Weighted cluster bounds for the t–J–V model on the Lieb lattice at n = 2/3

Spin-½ electrons move on an infinite two-dimensional lattice with sites A, B and C in each cell, and the operators c are projected so that no site is doubly occupied. Each cell's bonds, with the far end's cell offset in brackets, are A–B, A–C, B–A(1,0), C–A(0,1). Coordination numbers are 4 for A, and 2 for B and C.

  H = Σ_bonds [−t T_ij + V n_i n_j + J(S_i·S_j − (1/4) n_i n_j)],

with T_ij = Σ_σ (c†_iσ c_jσ + h.c.), n_i = n_i↑ + n_i↓ and S_i the spin at i. Here t = 1, V = 1 and J = 0.4. There are n = 2/3 electrons per site, or 2 per cell, and e is the ground-state energy per site. How well do clusters of 2 to 10 sites bound e from below?

Bounds are rounded outwards (lower ones down, upper ones up), and levels are rounded down unless marked “about”. Unless stated otherwise, gaps and percentages come from the printed numbers.

Single bonds. Sharing each site's terms equally among its bonds writes H − μ Σ n_i, with μ = 4.6, as a sum of two-site operators h.
  4 per cell (1 = A, 2 = B): h = −T_12 + 0.4 S_1·S_2 + 0.9 n_1 n_2 − 1.15 n_1 − 2.3 n_2. With N = 0 to 2 electrons the lowest levels are 0, −1.725 − 0.025√2129 ≥ −2.8786 and −2.85.
A cell has ⟨Σ n_i⟩ = 2, so e ≥ [4 × (−2.8786) + 4.6 × 2]/3 ≥ −0.7715.

Upper bounds come from trial states. Uncorrelated sites, filled at random, have energy 8/15. A Fermi sea with one fixed spin direction on each site (a net spin of 0.33 per site) gives e ≤ −0.3322. Separate strips holding 15/16 of the bonds, in matrix-product states of bond dimension 120, give e ≤ −0.3453. A gap is the distance from a lower bound to −0.3453, relative to the energy 8/15 + 0.3453 ≈ 0.8786 gained over the uncorrelated sites.

Anderson's clusters. Averaging a ground state over the lattice's symmetries keeps its energy and gives equivalent terms equal means. The equivalent sites are B ~ C. So if a cluster operator h has the same total coefficient, for each type of term, as one cell of H − μ Σ n_i, then 3e − 2μ = ⟨h⟩, which is at least the lowest level λ of h over all sectors of particle number and Sᶻ. Each bound has its own best μ, and a cluster's means refer to a mixture of the lowest states of h with the right density. The table gives the lower bound on e when each total is shared equally, and when the shares are optimized. Sites are named by position, so B10 is site B of cell (1,0).
row | sites | shape | bonds | largest sector | equal weights | optimized | gap | seconds
(a) | A00 B00 C00 | path | 2 | 6 | −0.7638 | −0.7638 | 48% | <0.1
(b) | A00 B00 A10 | path | 2 | 6 | −0.6223 | −0.6223 | 32% | <0.1
(c) | B01 C10 A11 B11 | star | 3 | 12 | −0.5396 | −0.5396 | 22% | <0.1
(d) | A00 B00 C00 A01 | path | 3 | 12 | −0.6050 | −0.5336 | 21% | <0.1
(e) | B01 C10 A11 B11 C11 | star | 4 | 30 | −0.4287 | −0.4287 | 9.5% | <0.1
(f) | A01 B01 C10 A11 B11 C11 | tree | 5 | 90 | −0.5744 | −0.4231 | 8.9% | 0.2
(g) | B00 B01 A10 B10 C10 A11 B11 | tree | 6 | 210 | −0.5259 | −0.4663 | 14% | 0.3
(h) | A01 B01 A10 C10 A11 B11 C11 | tree | 6 | 210 | −0.5484 | −0.4192 | 8.4% | 0.4
(i) | A00 B00 C00 A01 B01 A10 C10 A11 | 8-ring | 8 | 560 | −0.4684 | −0.4684 | 14% | 0.2
(j) | A01 B01 A10 C10 A11 B11 C11 A12 | tree | 7 | 560 | −0.5208 | −0.4087 | 7.2% | 0.7
(k) | A00 B00 C00 A01 B01 C01 A10 C10 A11 | 8-ring, one dangling site | 9 | 1680 | −0.4913 | −0.4499 | 12% | 2
(l) | A01 B01 A10 C10 A11 B11 C11 A12 A21 | tree | 8 | 1680 | −0.4812 | −0.4011 | 6.4% | 1
(m) | A01 B01 C01 A02 B02 C10 A11 B11 C11 A12 | 8-ring, two dangling sites | 10 | 4200 | −0.4982 | −0.4170 | 8.2% | 5
With equal weights (f), (g), (h), (i), (j), (k), (l) and (m) each lose to some smaller cluster. Optimized, (f) with 6 sites beats every equal-weight row. At equal size, optimized (j) beats (i) and (l) beats (k) despite having fewer bonds.

Number the sites as listed, from 1. Row (d) has bonds 12 13 34. Its optimized weights, at μ = 2.87, round to
  h = −0.55 T_12 − 1.94 T_13 − 1.51 T_34 + 0.69 S_1·S_2 + 0.45 S_1·S_3 + 0.46 S_3·S_4 + 0.9 n_1 n_2 + 0.96 n_1 n_3 + 1.74 n_3 n_4 − 1.37 n_1 − 1.5 n_4 − 0.87 n_2 − 4.87 n_3.
With 0, 1, 2, … electrons the lowest levels are about 0.00, −6.16, −7.341, −7.340, −5.91. The proved minimum gives e ≥ [−7.3415 + 2.87 × 2]/3 ≥ −0.5339. A separate certificate, not shown, has less rounded coefficients, and its own minimum over all particle numbers gives −0.5336.

Row (f) has bonds 12 24 34 45 46. Its optimized weights, at μ = 1.34, round to
  h = −0.17 T_12 − 1.1 T_24 − 2.73(T_34 + T_45 + T_46)/3 + 0.07 S_1·S_2 + 0.42 S_2·S_4 + 1.11(S_3·S_4 + S_4·S_5 + S_4·S_6)/3 + 0.2 n_1 n_2 + 0.92 n_2 n_4 + 2.48(n_3 n_4 + n_4 n_5 + n_4 n_6)/3 − 0.22 n_1 − 1.12 n_4 − 1.17 n_2 − 1.51(n_3 + n_5 + n_6)/3.
The levels are about 0.00, −2.88, −3.75, −3.949, −3.949, −3.949, −1.02. The proved minimum gives e ≥ [−3.9495 + 1.34 × 2]/3 ≥ −0.4232. A separate certificate with less rounded coefficients gives −0.4231.

Row (l) has bonds 12 25 34 45 56 57 69 78. In its certificate, at μ = 2, h is the sum over rows of the coefficient times the average of the operators.
operators | equal share | mean at equal shares (uncertified) | optimized coefficient, rounded
T_ij, total −4:
  T_12, T_34, T_69, T_78 | 1/2 | 0.61 | −0.71
  T_25, T_45, T_56, T_57 | 1/2 | 0.40 | −3.29
S_i·S_j, total 1.6:
  S_1·S_2, S_3·S_4, S_6·S_9, S_7·S_8 | 1/2 | −0.17 | 0.15
  S_2·S_5, S_4·S_5, S_5·S_6, S_5·S_7 | 1/2 | −0.03 | 1.45
n_i n_j, total 3.6:
  n_1 n_2, n_3 n_4, n_6 n_9, n_7 n_8 | 1/2 | 0.26 | 1.29
  n_2 n_5, n_4 n_5, n_5 n_6, n_5 n_7 | 1/2 | 0.15 | 2.31
n_i on A, total −2:
  n_1, n_3, n_8, n_9 | 4/5 | 0.45 | −1.12
  n_5 | 1/5 | 0.24 | −0.88
The terms that leave no choice add −4(n_2 + n_4 + n_6 + n_7)/4.
The levels are about 0.00, −2.59, −3.86, −4.50, −5.203, −5.203, −5.182, −5.10, −5.02, −3.00. The proved minimum gives e ≥ [−5.2032 + 2 × 2]/3 ≥ −0.4011. Equal weights let ⟨n_1⟩ exceed ⟨n_5⟩ by 0.21, and the optimum brings both to about 0.32.

Reweighting (l) gains 0.0801, or 59% of its gap at equal weights. By the unrounded bounds of separate runs, reweighting only T_ij gives 82% of that gain, only n_i gives 27%, only S_i·S_j gives 23% and only n_i n_j gives 14%. Reweighting all but T_ij gives 88%, all but n_i gives over 99%, all but S_i·S_j gives 83% and all but n_i n_j gives over 99%.

The gap 0.0558 of (l) splits among the terms of H by the difference of their uncertified means:
term | coefficient per site | mean in the bound | in the best trial state | part of the gap
T_ij | −4/3 | 0.471 | 0.402 | 0.092
S_i·S_j | 8/15 | −0.052 | −0.025 | 0.014
n_i n_j | 1.2 | 0.212 | 0.170 | −0.050

Result: −0.4011 ≤ e ≤ −0.3453, a gap of 6.4%. The lower bound comes from row (l), as worked above. The best mean-field energy found, −0.3322, is too high by 0.0131 to 0.0689.